Two-dimensional OH⁸⁺ at a bond length of 0.3, odd in x: a lower bound from the local energy, built term by term

An electron moves in the xz plane around two fixed nuclei on the z axis: A, of charge 8, at z = −0.15, and B, of charge 1, at z = 0.15. Its distances are a from A and b from B. E is the lowest level that is odd in x. In atomic units, without the constant Coulomb energy between A and B,
  H = −∇²/2 + V, with V = −8/a − 1/b.
A large variational calculation gives E ≈ −16.7717 (computed), and the continuum for this symmetry starts at 0. The task is to prove a lower bound without a basis set.

The configurations are |a − b| ≤ 0.3 ≤ a + b. Let c = (a² + b² − 0.09)/(2ab), the cosine of the angle between the directions to A and B. The lowest state is unique and has no nodes beyond those that its symmetry forces, so it is χ times a function of a and b, where χ = x. As ∇²χ = 0, ∇²(χf) = χΔf, where Δf = ∇²f + 2∇χ·∇f/χ. Then
  |∇a|² = 1, |∇b|² = 1, ∇a·∇b = c, Δa = 3/a, Δb = 3/b.

The local energy of φ = χ exp(−S) is
  W = Hφ/φ = V + ΔS/2 − |∇S|²/2.
For any state ψ of this form, integration by parts gives ⟨ψ|H − W|ψ⟩ = ∫|∇ψ − ψ∇φ/φ|²/2 ≥ 0, so E ≥ inf W (Barta's inequality). Here S must be finite inside the region. It may have cusps, but no kink across a line, which would add a delta function to W. W is concave in the coefficients of S, so optimizing them is a convex problem with one constraint for each configuration, and only a few constraints are active. Adding a multiple of f to S changes W at the rate Δf/2 − ∇S·∇f. It can raise the best bound by at most its coefficient times the sum of these rates, weighted by the active constraints' Lagrange multipliers. Limits are for ε → 0⁺. Where W diverges, the constraint is that its leading coefficient is not negative, and the rates are those of that coefficient. The rates use the printed coefficients. Multipliers and optimized values are only computed. The multipliers add up to 1, apart from those where W diverges, and negligible ones are left out. “Proved” means that W ≥ the bound, with its denominators cleared, was verified rigorously for all configurations by Bernstein subdivision. Proved bounds are rounded down, and the gaps and their percentages come from the bounds and E as printed.

Start with S = αa + βb, for which
  W = (3α − 16)/(2a) + (3β − 2)/(2b) − α²/2 − β²/2 − αβc.
With β = 0.67 and α = 5.34, E ≥ −18.07 is proved, which leaves a gap of 1.3 to the computed E.
At the optimum, the active constraints are:
  (1) a = 0.5, b = 0.8 (on the axis, on the side of A): W = −α²/2 − αβ − β²/2 + 3α + 15β/8 − 69/4, multiplier 1
  (2) a = 0.3 + ε, b = ε (at B): εW → 3β/2 − 1, multiplier 2.7
  (3) a = ε, b = 0.3 + ε (at A): εW → 3α/2 − 8, multiplier 2
Constraint (1) lies on a = b − 0.3, where
  W = (3β − 2)/(2b) − (α + β)²/2 + 5(3α − 16)/(10b − 3).

Each new term comes from a scan of simple ones, with constants sized from the variational wave function. Every candidate in turn is added, with all the coefficients roughly optimized, and one is picked by how much of the gap it closes, with a penalty for a long Δf. The other candidates shown are sampled afterwards, favouring those that gain, but leaving out any that beat it or nearly tie. Pairs of the candidates shown are tried too, though some may be skipped. A pair is kept only if it looks clearly better than those tried that include the term picked and have no tiny coefficient. The search also tries dropping a term that it added earlier, or changing any constant in it. These tries are reported only when they are adopted.

Round 1. About 45 candidates are tried for a term γf, including these:
  f = (a − b)³, Δf = −9a²/b + 39a + 9b²/a − 39b − 12ac + 12bc.
  f = ln(0.8 − a + b), Δf = −3/(a(0.8 − a + b)) + 3/(b(0.8 − a + b)) + 2(c − 1)/(0.8 − a + b)².
  f = b²/(0.1 + b²), Δf = 80/(1 + 10b²)³.
  f = ln(0.5 + b), Δf = 3/(b(0.5 + b)) − 1/(0.5 + b)².
  f = (a − b)²/(0.1 + (a − b)²), Δf = (9 − 670a² + 1340ab − 670b²)/(5ab(1 + 10a² − 20ab + 10b²)³).
  f = (a − b)², Δf = 16 − 6a/b − 6b/a − 4c.
One more from the sample is left out, because its weighted sum of rates is unreliable.
With all the coefficients optimized again:
  f | rates at (1), (2), (3) | weighted sum | best γ | bound
  (a − b)³ | 0.304, −0.405, 0.405 | 0.021 | no gain (meaning under about 1% of what is left to gain)
  ln(0.8 − a + b) | −1.0, 3, −1.4 | 4.3 | 0.46 | −16.89
  b²/(0.1 + b²) | −1.7, 0, 0 | −1.7 | no gain
  ln(0.5 + b) | −3.5, 3, 0 | 4.6 | no gain
  (a − b)²/(0.1 + (a − b)²) | −1.9, −2.5, −2.5 | −14 | −0.084 | −17.24
  (a − b)² | −0.68, −0.9, −0.9 | −4.9 | −0.36 | −16.96
Keep ln(0.8 − a + b), so that S = αa + βb + γ ln(0.8 − a + b).
With γ = 0.46, β = −0.11 and α = 5.804, E ≥ −16.895 is proved, which leaves a gap of 0.12.
At the optimum, the active constraints are:
  (1) a = 0.33, b = 0.334 (on the side of A): multiplier 0.73
  (2) a = 0.18, b = 0.48 (on the axis, on the side of A): multiplier 0.27

Round 2. About 40 candidates are tried for a term δf, including these:
  f = ln(0.4 − a + b), Δf = −3/(a(0.4 − a + b)) + 3/(b(0.4 − a + b)) + 2(c − 1)/(0.4 − a + b)².
  f = ln(0.03 + (a − b)²), Δf = 6(a − b)/(a(0.03 + (a − b)²)) − 6(a − b)/(b(0.03 + (a − b)²)) + 4(1 − c)/(0.03 + (a − b)²) + 8(a − b)²(c − 1)/(0.03 + (a − b)²)².
  f = a², Δf = 8. It makes ε²W → −2δ² at a = 1/ε + 0.3, b = 1/ε, so δ = 0.
  f = (a − b)².
  f = ln(a + b), Δf = 3/(a(a + b)) + 3/(b(a + b)) − 2(1 + c)/(a + b)².
  f = ab/(1 + a + b), Δf = 3a/(b(1 + a + b)) + 3b/(a(1 + a + b)) + 2c/(1 + a + b) − a(5 + 2c)/(1 + a + b)² − b(5 + 2c)/(1 + a + b)² + 4ab(1 + c)/(1 + a + b)³.
  f = (a − b)²/(0.1 + (a − b)²).
With all the coefficients optimized again:
  f | rates at (1), (2) | weighted sum | best δ | bound
  ln(0.4 − a + b) | 2.2, −7.4 | −0.39 | −0.015 | −16.888
  ln(0.03 + (a − b)²) | 28, −26 | 13 | 0.00027 | −16.891
  (a − b)² | 0.83, −3.1 | −0.23 | −0.053 | −16.887
  ln(a + b) | −3.7, −4.5 | −3.9 | −0.023 | −16.808
  ab/(1 + a + b) | 0.043, 0.68 | 0.21 | 0.54 | −16.798
  (a − b)²/(0.1 + (a − b)²) | 8.3, −8.7 | 3.7 | 0.00092 | −16.891
Keep ab/(1 + a + b), so that S = αa + βb + γ ln(0.8 − a + b) + δab/(1 + a + b).
With δ = 0.54, γ = 0.3, β = −0.0147 and α = 5.514, E ≥ −16.799 is proved, which leaves a gap of 0.027.
At the optimum, the active constraints are:
  (1) a = 0.35, b = 0.65 (on the axis, on the side of A): multiplier 0.49
  (2) a = 0.194, b = 0.285 (on the side of A): multiplier 0.39
  (3) a = 0.41, b = 0.23 (on the side of B): multiplier 0.12

Round 3. About 40 candidates are tried for a term ηf, including these:
  f = ln(a + b).
  f = a²/(0.05 + a²), Δf = 160/(1 + 20a²)³.
  f = a²/(0.5 + a²), Δf = 16/(1 + 2a²)³.
  f = a²/(0.3 + a), Δf = 8/(0.3 + a) − 7a/(0.3 + a)² + 2a²/(0.3 + a)³.
With all the coefficients optimized again:
  f | rates at (1), (2), (3) | weighted sum | best η | bound
  ln(a + b) | −6.8, 6.8, −3.2 | −1.1 | −0.0087 | −16.7919
  a²/(0.05 + a²) | −4.8, 1.3, −3.8 | −2.3 | −0.0026 | −16.7949
  a²/(0.5 + a²) | −1.0, 2.8, −1.7 | 0.40 | 0.024 | −16.7928
  a²/(0.3 + a) | −0.79, 2.2, −1.3 | 0.31 | 0.048 | −16.7889
Keep a²/(0.3 + a), so that S = αa + βb + γ ln(0.8 − a + b) + δab/(1 + a + b) + ηa²/(0.3 + a).
With η = 0.05, δ = 0.46, γ = 0.34, β = −0.046 and α = 5.5364, E ≥ −16.7893 is proved, which leaves a gap of 0.018.
At the optimum, the active constraints are:
  (1) a = 0.175, b = 0.335 (on the side of A): multiplier 0.51
  (2) a = 0.63, b = 0.44 (on the side of B): multiplier 0.49
  (3) a = ε, b = 0.3 + ε (at A): εW → 3α/2 − 15γ/11 + 9δ/26 − 8, multiplier 0.014

Round 4. About 35 candidates are tried for a term ζf, including these:
  f = ln(0.4 − a + b).
  f = 1/(a + b), Δf = −3/(a(a + b)²) − 3/(b(a + b)²) + 4(1 + c)/(a + b)³.
  f = a/(0.2 + b), Δf = 3/(a(0.2 + b)) − 3a/(b(0.2 + b)²) − 2c/(0.2 + b)² + 2a/(0.2 + b)³.
  f = b²/(1 + b²), Δf = 8/(1 + b²)³.
With all the coefficients optimized again:
  f | rates at (1), (2), (3) | weighted sum | best ζ | bound
  ln(0.4 − a + b) | −4.20, 4.76, −2.14 | 0.16 | 0.0053 | −16.7884
  1/(a + b) | 3.2, 7.5, −17 | 5.1 | 0.00079 | −16.7856
  a/(0.2 + b) | 4.3, −2.1, 3 | 1.2 | 0.0043 | −16.7865
  b²/(1 + b²) | 1.4, −0.87, 0 | 0.29 | 0.023 | −16.7834
Keep b²/(1 + b²), so that S = αa + βb + γ ln(0.8 − a + b) + δab/(1 + a + b) + ηa²/(0.3 + a) + ζb²/(1 + b²).
With ζ = 0.023, η = 0.05, δ = 0.44, γ = 0.342, β = −0.0609 and α = 5.5428, E ≥ −16.7836 is proved, which leaves a gap of 0.012.

In all, S = 5.5428a − 0.0609b + 0.342 ln(0.8 − a + b) + 0.44ab/(1 + a + b) + 0.05a²/(0.3 + a) + 0.023b²/(1 + b²)
gives E ≥ −16.7836. The gap is 0.92% of the first one, and 0.071% of the binding energy. Optimized, all the terms give −16.7834, and leaving out one that was added earlier would give:
  without ln(0.8 − a + b): −17.15
  without ab/(1 + a + b): −16.827
  without a²/(0.3 + a): −16.798